Delsarte–Yudin bounds for 32 particles on the sphere S² with the double-Gaussian potential exp(−2.5r²) − 0.25 exp(−0.625r²)

N = 32 classical particles lie on the unit sphere in ℝ³, and r is the chord between two. The energy E sums exp(−2.5r²) − 0.25 exp(−0.625r²) over all 496 pairs, and E₀ is its minimum. Particles may coincide.

Bounds are rounded outwards (lower ones down, upper ones up). Gaps and the slack on the trial come from the printed bounds.

Write exp(−2.5r²) − 0.25 exp(−0.625r²) as f(t), with t = x·y = 1 − r²/2. The zonal polynomials of S² are P₁ = t, P₂ = (3t² − 1)/2, P₃ = (5t³ − 3t)/2, P₄ = (35t⁴ − 30t² + 3)/8, P₅ = (63t⁵ − 70t³ + 15t)/8, … By the addition theorem, each structure factor S_k = 1 + (1/16) Σ_pairs P_k(t) is a sum of squares. For h = Σ c_k P_k,
E = 512 c₀ − 16 h(1) + Σ_pairs (f − h) + 16 Σ_(k≥1) c_k S_k,
so E₀ ≥ 512 c₀ − 16 h(1) if h ≤ f and c₁, c₂, … ≥ 0. Numerically f = 0.00820 + 0.136 P₁ + 0.218 P₂ + 0.186 P₃ + 0.113 P₄ + 0.0550 P₅ + 0.0224 P₆ + 0.00791 P₇ + 0.00246 P₈ + … No coefficient with 1 ≤ k ≤ 20 is below −10⁻⁵.

Linear programs find h, and interval arithmetic proves h ≤ f. The dual optimum (uncertified) gives a particle w partners at each contact point t, and its first negative S_k shows the least degree worth trying next.
degree | t (w) with w ≥ 0.01 | f(t) | lower bound | next S_k ≤ −0.002 (k ≤ 30) | seconds
1 | 0.261 (31) | −0.074 | −37.0 | S₂ = −11 | 0.02
2 | −1 (7.1), 0.328 (23.9) | −0.02, −0.073 | −30.4 | S₃ = −16 | 0.01
3 | −0.593 (15.4), 0.522 (15.6) | −0.034, −0.046 | −19.8 | S₄ = −10 | 0.03
4 | −1 (3.4), −0.319 (15.7), 0.627 (11.9) | −0.02, −0.047, −0.002 | −13.27 | S₅ = −10 | 0.03
5 | −0.786 (8.5), −0.047 (13.6), 0.702 (9) | −0.027, −0.062, 0.053 | −9.48 | S₆ = −7.3 | 0.04
7 | −0.872 (5.1), −0.391 (9.7), 0.246 (9.9), 0.767 (6.3) | −0.024, −0.043, −0.074, 0.125 | −7.8638 | S₈ = −4.1 | 0.03
9 | −0.941 (2.5), −0.673 (6.1), −0.21 (8.4), 0.329 (8.4), 0.78 (5.7) | −0.022, −0.031, −0.053, −0.073, 0.143 | −7.78230 | S₁₂ = −3.8 | 0.04
12 | −1 (0.71), −0.863 (3.1), −0.618 (5.2), −0.194 (8.1), 0.332 (8.3), 0.78 (5.7) | −0.02, −0.024, −0.033, −0.054, −0.073, 0.143 | −7.78189 | S₁₃ = −4.6 | 0.04
30 | −1 (0.49), …, 0.123 (0.08), 0.226 (4.5), 0.398 (4.5), 0.782 (5.6) | −0.02, …, −0.071, −0.074, −0.069, 0.146 | −7.78023 | – | 0.2

The best of 300 descents has, numerically, the point group Ih, 2 kinds of site (20 + 12) and the Delaunay coordinations 5 (×12), 6 (×20). Its pairs lie at t = −1 (×16), −0.795 (×60), −0.745 (×30), −0.447 (×30), −1/3 (×60), −0.188 (×60), 0.188 (×60), 1/3 (×60), 0.447 (×30), 0.745 (×30), 0.795 (×60), where f = −0.02048, −0.02640, −0.02805, −0.04023, −0.04595, −0.05402, −0.07334, −0.07298, −0.06223, 0.09808, 0.1648 (at the unrounded t). Its S_k start 0, 0, 0, 0, 0, 0.011, 0, 0. Its verified energy gives −7.78023 ≤ E₀ ≤ −7.77478. Random positions average 4.07, so the correlation energy (the amount that the upper bound saves) is 11.84. Relative to the correlation energy, the gap is 247% at degree 1, 191% at 2, 102% at 3, 46% at 4, 14% at 5, 0.75% at 7, 0.064% at 9, 0.060% at 12 and 0.046% at 30.

A short certificate is exactly
h = 0.007974 + 0.13508 P₁ + 0.21741 P₂ + 0.18485 P₃ + 0.11202 P₄ + 0.05385 P₅ + 0.02141 P₆ + 0.00706 P₇ + 0.00183 P₈ + 0.0003 P₉,
with h ≤ f proved on 13 subintervals. It has h(1) = 0.741784 against f(1) = 0.75, so E₀ ≥ −7.7859. Its slack on the trial is 0.0111. From unrounded values, S₆ supplies 33.6% of that. The table shares out the rest, assigning the trial's pairs to the nearest local minimum of f − h.
t | P₁, P₂, P₃, P₄, P₅, P₆, P₇, P₈, P₉ | f | h | pairs | share of slack
−0.944 | −0.944, 0.837, −0.687, 0.508, −0.313, 0.118, 0.061, −0.211, 0.322 | −0.021949 | −0.021956 | 16 | 2.9%
−0.65 | −0.65, 0.134, 0.288, −0.428, 0.27, 0.035, −0.274, 0.303, −0.129 | −0.031523 | −0.031530 | 120 | 13.6%
−0.218 | −0.218, −0.429, 0.301, 0.207, −0.322, −0.044, 0.294, −0.082, −0.227 | −0.052276 | −0.052287 | 120 | 13.4%
0.328 | 0.328, −0.339, −0.404, 0.022, 0.336, 0.184, −0.176, −0.269, −0.01 | −0.073192 | −0.073200 | 150 | 26.4%
0.779 | 0.779, 0.41, 0.013, −0.29, −0.417, −0.354, −0.155, 0.084, 0.261 | 0.141555 | 0.141555 | 90 | 10.1%

The same h gives E₀ ≥ 0.003987N² − 0.370892N for every N.
N | lower | upper
30 | −7.5385 | −7.5132
31 | −7.6662 | −7.6362
32 | −7.7859 | −7.77478
33 | −7.8976 | −7.8750
34 | −8.0014 | −7.9827